Is there a complete gap above band 1 of an oblique lattice with plane group p1?

An atom in the infinite continuum has H = −∇² + V with

V = 0.6 sin x − 0.3 cos y − 0.3 cos(x + y).

The coordinates are the phases bᵢ·r of the cell's reciprocal basis, so ∇² = ∂x² + 0.5∂x∂y + 1.5∂y², with energies in units of ħ²b₁²/2m. Reciprocal vectors G = (h, j) have integer entries, and |G|² = h² + 0.5hj + 1.5j². Bound Δ = min E₂(k) − max E₁(k), over the whole Brillouin zone of the primitive cell. Γ is the point k = 0.

Bounds are rounded outwards (lower ones down, upper ones up), and squared distances are rounded up. Percentages and bounds on Δ come from the printed numbers, unless marked “before rounding” or “by slope”.

Term by term V ≥ −(0.6×1 + 0.3×1 + 0.3×1) = −1.2, and subdividing the cell proves V ≥ v = −1.06. Treated as separate oscillators (uncertified), the wells give Δ ≈ 0.87.

well at (in units of π) | per primitive cell | V | curvatures κ | quanta √(2κ) | lowest level
(1.60, 0.20) | 1 | −1.06 | 0.375, 1.29 | 0.866, 1.61 | 0.18

Symmetry and time reversal leave 1/2 of the zone, a polygon with corners (3/23, −12/23), (−3/23, 12/23), (14/23, −10/23), (9/23, 10/23) and (9/23, −13/23), where |k|² ≤ 12/23. Plane waves up to a cutoff give upper bounds. On the rest H(k) ≥ d(G) = (|G| − |k|max)² − 1.06. If every d exceeds 1, subtracting Σ V|G⟩⟨G|V/(d − 1) over them (Schur) gives a lower matrix, whose levels below 1 are lower bounds at every k. Where a coarse search puts the edges, the two matrices give:

G² up to | waves | least d | E₁ at (1/2, −1/2) | E₂ at (0, 1/2)
4.5 | 13 | (√6 − 0.722)² − 1.06 ≈ 1.9 | [0.055, 0.087] | [0.327, 0.348]
9 | 27 | (√12 − 0.722)² − 1.06 ≈ 6.5 | [0.078191, 0.078282] | [0.33995, 0.34007]
18 | 51 | (√19.5 − 0.722)² − 1.06 ≈ 12.6 | [0.078234, 0.078236] | [0.339994, 0.339996]

With 51 waves, the symmetry points and corners show that Δ ≤ 0.34 − 0.078 = 0.262:

k | levels for V = 0 | E₁ | E₂
Γ | 0, 1 (×2) | [−0.205, −0.204] | [0.887, 0.888]
(1/2, 0) | 1/4 (×2) | [−0.138, −0.137] | [0.447, 0.448]
(0, 1/2) | 3/8 (×2) | [0.025, 0.026] | [0.339, 0.340]
(1/2, −1/2) | 1/2 (×2) | [0.078, 0.079] | [0.368, 0.369]
(3/23, −12/23) | 9/23 (×2) | [0.032, 0.033] | [0.347, 0.348]
(14/23, −10/23) | 12/23 (×3) | [0.058, 0.059] | [0.388, 0.389]

In between, use that H(k) − |k|² is affine in k. Cut the domain into six cells and freeze the lowest state of each centre. Its energy is at least E₁ and convex in k, so the corners prove E₁ ≤ 0.193:

corners | top Ritz value there
(0, 0), (−3/23, 12/23), (9/23, 10/23) | −0.141, 0.138, 0.192
(3/23, −12/23), (0, 0), (6/23, −1/23) | 0.165, −0.195, −0.151
(3/23, −12/23), (14/23, −10/23), (6/23, −1/23) | 0.170, 0.169, −0.134
(3/23, −12/23), (14/23, −10/23), (9/23, −13/23) | 0.102, 0.166, 0.080
(6/23, −1/23), (0, 0), (9/23, 10/23) | −0.166, −0.160, 0.193
(6/23, −1/23), (14/23, −10/23), (9/23, 10/23) | −0.133, 0.147, 0.147

For E₂, cut the domain afresh, and in each cell add to the lower matrix a large multiple of the projector on the centre's lowest state. That has rank one, so the least eigenvalue μ is still at most E₂. For any point c, μ − |k − c|² is concave in k, so its least value at the corners bounds the whole cell. With rounded entries this gives E₂ ≥ 0.048:

corners | μ there | c | squared distance to c | least difference
(0, 0), (−3/23, 12/23), (9/23, 10/23) | 0.881, 0.255, 0.379 | (0.01, 0.5) | 0.378, 0.019, 0.140 | 0.236
(3/23, −12/23), (0, 0), (6/23, −1/23) | 0.225, 0.882, 0.585 | (0.14, −0.5) | 0.001, 0.360, 0.355 | 0.224
(3/23, −12/23), (14/23, −10/23), (6/23, −1/23) | 0.261, 0.337, 0.594 | (0.3, −0.49) | 0.033, 0.109, 0.292 | 0.228
(3/23, −12/23), (14/23, −10/23), (9/23, −13/23) | 0.346, 0.385, 0.368 | (0.33, −0.48) | 0.047, 0.088, 0.013 | 0.297
(6/23, −1/23), (0, 0), (9/23, 10/23) | 0.596, 0.859, 0.352 | (0.37, 0.34) | 0.254, 0.374, 0.015 | 0.337
(6/23, −1/23), (14/23, −10/23), (9/23, 10/23) | 0.561, 0.318, 0.333 | (0.5, −0.01) | 0.063, 0.260, 0.285 | 0.048

Conversely, E₁ ≥ 0.0782349 at (1/2, −1/2) and E₂ ≤ 0.3399953 at (0, 1/2), so Δ ≤ 0.2617604. The slack is the distance to that, as a share of its size. Now bisect the worst cell repeatedly, each half keeping its parent's bound if that is better. Here the corner values and distances aren't rounded. For comparison, the last column uses only that √(E + 1.06) has slope at most 1 in k, with at least as many cells.

cells | max E₁ ≤ | min E₂ ≥ | Δ ≥ | slack | time | Δ ≥, by slope
3 + 3 | 0.257 | −0.182 | −0.439 | 268% | 23 ms | −2.842
6 + 6 | 0.193 | 0.054 | −0.139 | 153% | 62 ms | −1.782
24 + 24 | 0.116 | 0.311 | 0.195 | 26% | 0.3 s | −0.532
100 + 100 | 0.07830 | 0.33988 | 0.26158 | 0.069% | 1.2 s | 0.006
400 + 400 | 0.0782354 | 0.3399944 | 0.2617590 | 0.00053% | 5.0 s | 0.193

So 0.2617590 ≤ Δ ≤ 0.2617604, and the gap is complete. Before rounding, the cutoff's uncertainty in the two levels behind the upper bound makes up nearly all of this interval. Discarding the cells whose bounds rule them out puts the maximum within 0.0024 of (1/2, −1/2) and the minimum within 0.0054 of (0, 1/2), up to symmetry, so the gap is indirect. The oscillator estimate is about 3.3 times the gap.

The same proof at other depths gives:

V scaled by | max E₁ | min E₂ | Δ
0.25 | [0.451, 0.452] | [0.319, 0.320] | [−0.133, −0.131]
0.5 | [0.345, 0.347] | [0.375, 0.376] | [0.028, 0.031]
0.75 | [0.217, 0.219] | [0.376, 0.377] | [0.157, 0.160]
1 | [0.0782349, 0.0782354] | [0.3399944, 0.3399953] | [0.2617590, 0.2617604]

The gap opens between 0.25 and 0.5 times this depth.